Torsional levels of dibromodisulfane

Let φ be the Br–S–S–Br dihedral angle of dibromodisulfane (SMILES BrSSBr). In cm⁻¹, on 2π-periodic functions,

H = −(d/dφ)F(d/dφ) + V, F = 0.348 + 0.136 cos φ + 0.128 cos 2φ + 0.059 cos 3φ + 0.032 cos 4φ,
V = 2873 + 211 cos φ + 2712 cos 2φ + 623 cos 3φ − 136 cos 4φ + 101 cos 5φ − 31 cos 6φ.

V was fitted to MP2/def2-TZVPP energies along a relaxed scan (rms error 20 cm⁻¹), and F to the inverse reduced moment of inertia; the rounded numbers define H. Let E₀ < E₁ < … be the levels whose states are even in φ. Bound the ground level E₀ and the spacings above it, and find what they prove about the shape of dibromodisulfane. All claims are about this model, not about experiment.

Bounds, including derived ones, the tabulated min U and any figure marked "at least" or "at most", are rounded outwards (lower ones down, upper ones up). Percentages come from the printed numbers.

Between 0° and 180°, V peaks at 0° (6353.0) and 169° (4489.6). The well at 85° has V = 0.6469 and V″ = 12136.35, so its harmonic quantum is √(2·0.2483090·12136.35) = 77.6346 and its harmonic ground level 39.4642. The well at 180° has V = 4483.0000 and V″ = 787.0000, so its harmonic quantum is √(2·0.3130000·787.0000) = 22.1960 and its harmonic ground level 4494.0980.

For any S(φ), Barta's inequality with exp S gives E₀ ≥ min U, where U = V − (FS′)′ − FS′². A cosine series S makes U a polynomial in cos φ, whose minimum is checked by Sturm's theorem.

S = 14.83 cos φ − 38.4 cos 2φ gives U ≈ 1906.51 + 272.07 cos φ + 2532.95 cos 2φ + 331.76 cos 3φ + 737.68 cos 4φ + 239.97 cos 5φ + 118.53 cos 6φ + 68.78 cos 7φ + 47.19 cos 8φ, with the minima 38.37 at 84° and 38.42 at 97°.

S = 5.4126 cos φ − 37.625 cos 2φ − 3.1178 cos 3φ gives a U with the minima 39.378 at 81° and 39.379 at 88°.

S = 8.46723 cos φ − 42.7974 cos 2φ − 2.11827 cos 3φ − 1.2092 cos 4φ gives a U with the minima 39.4407 at 52°, 39.4373 at 82° and 39.4371 at 88°.

cosines in S | best min U found | distance to the upper bound 39.492826, relative to the zero-point energy 38.8 | time
1 | 0.6 | 100% | 70 ms
2 | 38.3 | 3.1% | 100 ms
3 | 39.37 | 0.32% | 200 ms
4 | 39.437 | 0.14% | 300 ms
6 | 39.492794 | 8.2×10⁻⁵% | 500 ms

Excited levels need another argument. Keep cos mφ for m ≤ M. Within the omitted waves H ≥ 0.246m², and only the first 6 of them couple back, so a finite matrix bounds every level from below. That floor passes E₆₅ only from m ≈ √(4493/0.246) = 135.1. The upper ends are Ritz values, and the results after this table use M = 480. Rows that would repeat the one above are left out.

M | E₀ | E₆₅ | time
80 | [39.492823, 39.492824] | [1905, 5673] | 100 ms
100 | [39.492823, 39.492824] | [2869, 4878] | 200 ms
120 | [39.492823, 39.492824] | [4030, 4566] | 200 ms
140 | [39.492823, 39.492824] | [4443, 4494] | 300 ms
160 | [39.492823, 39.492824] | [4478, 4493] | 400 ms
180 | [39.492823, 39.492824] | [4492.698047, 4492.698049] | 500 ms
300 | [39.492822, 39.492824] | [4492.698047, 4492.698049] | 1.3 s
320 | [39.492822, 39.492825] | [4492.698047, 4492.698049] | 1.5 s
380 | [39.492822, 39.492825] | [4492.698047, 4492.698050] | 2.1 s
400 | [39.492822, 39.492825] | [4492.698046, 4492.698050] | 2.3 s
420 | [39.492821, 39.492825] | [4492.698046, 4492.698050] | 2.7 s
440 | [39.492821, 39.492826] | [4492.698046, 4492.698050] | 2.8 s
460 | [39.492821, 39.492826] | [4492.698046, 4492.698051] | 3.1 s
480 | [39.492821, 39.492826] | [4492.698045, 4492.698051] | 3.2 s

In this table Barta's bound with 4 cosines is passed at M = 80. The lowest harmonic level, 39.4642, is too low by at least 0.028.

With E₁ in [117.0733, 117.0734], the spacing E₁ − E₀ is 77.580 to 77.581. The same truncation works in the other sector, where the bounds are subtracted before rounding. Among sin mφ, the lowest level is at most 5×10⁻⁶ above E₀. E₀ is about 4450.1 below the lowest peak, at 169°.

Which levels belong to the well at 180°? A Ritz vector's residual, over the certified distance to the neighbouring levels, bounds the error in any probability (Davis–Kahan), here by 5×10⁻¹¹. The weights from 169° to 180°, with its symmetric images, are:

level | energy | weight
E₀ | [39.492821, 39.492826] | ≤ 0.001
E₁ | [117.0733, 117.0734] | ≤ 0.001
E₂ | [194.5939, 194.5940] | ≤ 0.001
E₆₂ | [4394.9327, 4394.9328] | ≤ 0.001
E₆₃ | [4439.8054, 4439.8055] | [0.001, 0.002]
E₆₄ | [4478.0296, 4478.0297] | [0.082, 0.083]
E₆₅ | [4492.698045, 4492.698051] | [0.721, 0.722]

The omitted levels, E₃ to E₆₁, have weights of at most 0.001. So E₆₅ is the first of these levels to lie mostly in that range. But it is above the well's rim, 4489.6, so it is not a separate conformer.

Gaps and ratios use the printed bounds unless stated. Intermediate decimals and uncertified values are each rounded from full precision.